How much do the electrons of Xe²⁰⁺ repel?

Xe²⁰⁺ (selenium-like xenon) has 34 electrons and a fixed nucleus, with H = Σᵢ(−½∇ᵢ² − 54/rᵢ) + W (continuum, nonrelativistic, atomic units), where W sums 1/rᵢⱼ over 561 pairs. Bound ⟨W⟩ and ⟨Σ1/rᵢ⟩ in an exact ground state, of energy E.

Bounds are rounded outwards (lower ones down, upper ones up). The gap and percentages come from the printed numbers.

The Hartree–Fock determinant [Ar] 3d¹⁰ 4s² 4p⁴ ³P gives E ≤ −7064. So for any number t, a lower bound L on H + tW gives, in the ground state, t⟨W⟩ ≥ L − E ≥ L + 7064. Smearing the 34 electrons to Gaussians of width s lowers their repulsion, and their difference from a screening charge (charges q shaped like exp(−r²/a²)) has a positive Coulomb energy. Dropping that square gives Onsager's inequality W ≥ Σᵢu(rᵢ) − D, with u(r) = maxₛ[Σq erf(r/√(a² + s²))/r − 1/(√(2π)s)] and D = ΣΣqq′/√(π(a² + a′²)). That leaves independent electrons, whose lowest levels we add up. At t = 0, (q, a) = (1.8, 0.028), (5.8, 0.08), (16.8, 0.22), (9.6, 0.54) gives D ≤ 2019.60 (the unrounded sum of self-energies near 46.2, 168, 512, 68.1 and cross terms near 139, 154, 36.1, 470, 115, 312). At a few radii, with one term for each Gaussian and the smeared electron's self-energy last, adding the terms as rounded:

r | best s | u(r) | screened charge 54 − ru
0.02 | 0.020 | 53 + 78 + 86 + 20 − 20 = 217 | 49.7
0.05 | 0.029 | 33.1 + 68.9 + 84.0 + 20.0 − 13.8 = 192.2 | 44.4
0.1 | 0.045 | 17.9 + 50.8 + 79.2 + 19.8 − 8.9 = 158.8 | 38.1
0.2 | 0.075 | 9.0 + 28.7 + 65.2 + 19.0 − 5.3 = 116.6 | 30.7
0.5 | 0.18 | 3.60 + 11.60 + 33.17 + 15.09 − 2.22 = 61.24 | 23.4
1 | 0.41 | 1.80 + 5.80 + 16.76 + 9.24 − 0.97 = 32.63 | 21.4
2 | 0.90 | 0.90 + 2.89 + 8.38 + 4.77 − 0.44 = 16.50 | 21.0

Lower bounds on the filled levels of −½∇² − 54/r + u are 1s² −1248.27, 2s² −210.52, 2p⁶ −200.58, 3s² −60.09, 3p⁶ −55.72, 3d¹⁰ −47.44, 4s² −25.17, 4p⁴ −23.44, so E ≥ −5194.06 − 2019.60 ≥ −7214. That gap, 150 or 2.1% of the upper bound's size, gets divided by t, so t can't be small, while a large t distorts the atom.

The ground state's kinetic energy is |E| (virial theorem), so rescaling it gives the sharper 2|E| − t⟨W⟩ ≤ 2√(|E||L|). As |E| − √(|E||L|) grows with |E| here, 7064 may stand for |E|. The table shows both versions.

t | L | ⟨W⟩, plain | ⟨W⟩, rescaled
−1 | −9295 | ≤ 2231 | ≤ 2079
−0.95 | −9179 | ≤ 2227 | ≤ 2081
−0.7 | −8615 | ≤ 2216 | ≤ 2106
−0.5 | −8188 | ≤ 2248 | ≤ 2166
−0.3 | −7782 | ≤ 2394 | ≤ 2336
−0.15 | −7492 | ≤ 2854 | ≤ 2812
0.15 | −6949 | ≥ 766 | ≥ 769
0.3 | −6698 | ≥ 1220 | ≥ 1236
0.5 | −6384 | ≥ 1360 | ≥ 1394
0.7 | −6100 | ≥ 1377 | ≥ 1427
1 | −5760 | ≥ 1304 | ≥ 1370
1.5 | −5331 | ≥ 1155 | ≥ 1236

At t = −1, the repulsion is gone, and L = −54²(2/2 + 8/8 + 18/18 + 6/32). Hence ⟨W⟩ ≤ 2(7064 − √(7064 × 9295))/(−1) ≤ 2079.

At t = 0.7, with u and D multiplied by 1.7, (q, a) = (2, 0.03), (7.1, 0.095), (17.3, 0.32), (6.7, 1.2) gives 1.7D ≤ 2572.02 (the unrounded sum of self-energies near 90.4, 360, 634, 25.4 and cross terms near 273, 207, 21.4, 706, 75.8, 179) and, per electron, the lower bounds 1s² −1153.40, 2s² −144.56, 2p⁶ −130.27, 3s² −17.76, 3p⁶ −12.74, 3d¹⁰ −3.62, 4s² −0.66, 4 at the edge of the continuum −0.01, so H + tW ≥ −3527.06 − 2572.02 ≥ −6100. Hence ⟨W⟩ ≥ 2(7064 − √(7064 × 6100))/0.7 ≥ 1427.

So 1427 ≤ ⟨W⟩ ≤ 2079, around the determinant's 1920. The width is 34% of that value and 4.3 times the energy gap, and rescaling removed 22% of the plain interval. The virial theorem also gives 54⟨Σ1/rᵢ⟩ = ⟨W⟩ + 2|E|, so ⟨Σ1/rᵢ⟩ is between (1427 + 14128)/54 ≥ 288 and (2079 + 14428)/54 ≤ 306. The determinant has 2 × 53.5 + 2 × 12.3 + 6 × 12.3 + 2 × 4.6 + 6 × 4.5 + 10 × 4.4 + 2 × 2.1 + 4 × 2.0 ≈ 298, subshell by subshell. The ratio of repulsion to nuclear attraction, ⟨W⟩/(⟨W⟩ + 2|E|), lies between 0.090 and 0.129.